The bottom of a frustrated band on an infinite chain of linked triangles

The operator cᵢ† puts a particle on site i. H is the sum of h over all shifts of the site numbers by multiples of 3. Enclose the lowest one-particle energy E₀ for
  (a) h = (c₁†c₂ + 2c₁†c₃ + 2c₂†c₃ + c₃†c₄ + h.c.) + 2c₁†c₁ + 2c₂†c₂
  (b) h = (c₁†c₂ − 2c₁†c₃ − 2c₂†c₃ + c₃†c₄ + h.c.) + c₂†c₂
  (c) h = (−2c₁†c₂ + c₁†c₃ − 2c₂†c₃ + 2c₃†c₄ + h.c.)
  (d) h = (−c₁†c₂ − c₁†c₃ + 2c₂†c₃ − c₃†c₄ + h.c.)

Bounds are rounded outwards (lower ones down, upper ones up). Percentages come from the rounded numbers as printed.

(a) For amplitudes that gain a phase z = exp(ik) per cell, H becomes
  [2, 1, 2 + z⁻¹]
  [1, 2, 2]
  [2 + z, 2, 0]
Making every hopping negative can only lower E₀, as replacing ψ by |ψ| shows. The least ratio Hψ/ψ of any positive ψ is then a lower bound (Barta). With all hoppings negative and z = 1, (5, 4, 7) goes to (−15, −11, −23), so E₀ ≥ −23/7 ≥ −3.29.

With the true signs, and x = cos k in [−1, 1], the leading minors of H + 2.5 are
  4.5
  19.25
  −14x + 15.625 ≥ 1.625, least at x = 1
The last is never negative and the others are positive, so by Sylvester's criterion E₀ ≥ −2.5. But det(H + 2.4) = −13.6x + 12.464 is −1.136 at x = 1, so a level lies below −2.4.

Hence −2.5 ≤ E₀ ≤ −2.4, a gap of 2.7% of the upper bound's depth below the spectrum's mean (at 4/3). Numerically (uncertified) E₀ ≈ −2.4421, so the lower bound has 58% of the slack.

(b) Now H(z) is
  [0, 1, −2 + z⁻¹]
  [1, 1, −2]
  [−2 + z, −2, 0]
With all hoppings negative and z = 1, (8, 6, 9) goes to (−33, −20, −36), so E₀ ≥ −33/8 ≥ −4.13.

With the true signs, the leading minors of H + 3.2 are
  3.2
  12.44
  12.8x + 14.008 ≥ 1.208, least at x = −1
So E₀ ≥ −3.2. But det(H + 3.1) = 12.4x + 11.401 is −0.999 at x = −1, so a level lies below −3.1.

Hence −3.2 ≤ E₀ ≤ −3.1, a gap of 2.9% of the upper bound's depth below the spectrum's mean (at 1/3). Numerically E₀ ≈ −3.1464, so the lower bound has 54% of the slack.

(c) Now H(z) is
  [0, −2, 1 + 2z⁻¹]
  [−2, 0, −2]
  [1 + 2z, −2, 0]
With all hoppings negative and z = 1, (7, 6, 7) goes to (−33, −28, −33), so E₀ ≥ −33/7 ≥ −4.72.

With the true signs, the leading minors of H + 3.4 are
  3.4
  7.56
  2.4x + 3.104 ≥ 0.704, least at x = −1
So E₀ ≥ −3.4. But det(H + 3.3) = 2.8x + 1.037 is −1.763 at x = −1, so a level lies below −3.3.

Hence −3.4 ≤ E₀ ≤ −3.3, a gap of 3.0% of the upper bound's depth below the spectrum's mean (at 0). Numerically E₀ ≈ −3.3723, so the upper bound has 72% of the slack.

(d) Now H(z) is
  [0, −1, −1 − z⁻¹]
  [−1, 0, 2]
  [−1 − z, 2, 0]
With all hoppings negative and z = 1, (5, 5, 6) goes to (−17, −17, −20), so E₀ ≥ −17/5 = −3.4.

With the true signs, the leading minors of H + 2.4 are
  2.4
  4.76
  −0.8x + 1.024 ≥ 0.224, least at x = 1
So E₀ ≥ −2.4. But det(H + 2.3) = −0.6x + 0.067 is −0.533 at x = 1, so a level lies below −2.3.

Hence −2.4 ≤ E₀ ≤ −2.3, a gap of 4.3% of the upper bound's depth below the spectrum's mean (at 0). Numerically E₀ ≈ −2.3723, so the upper bound has 72% of the slack.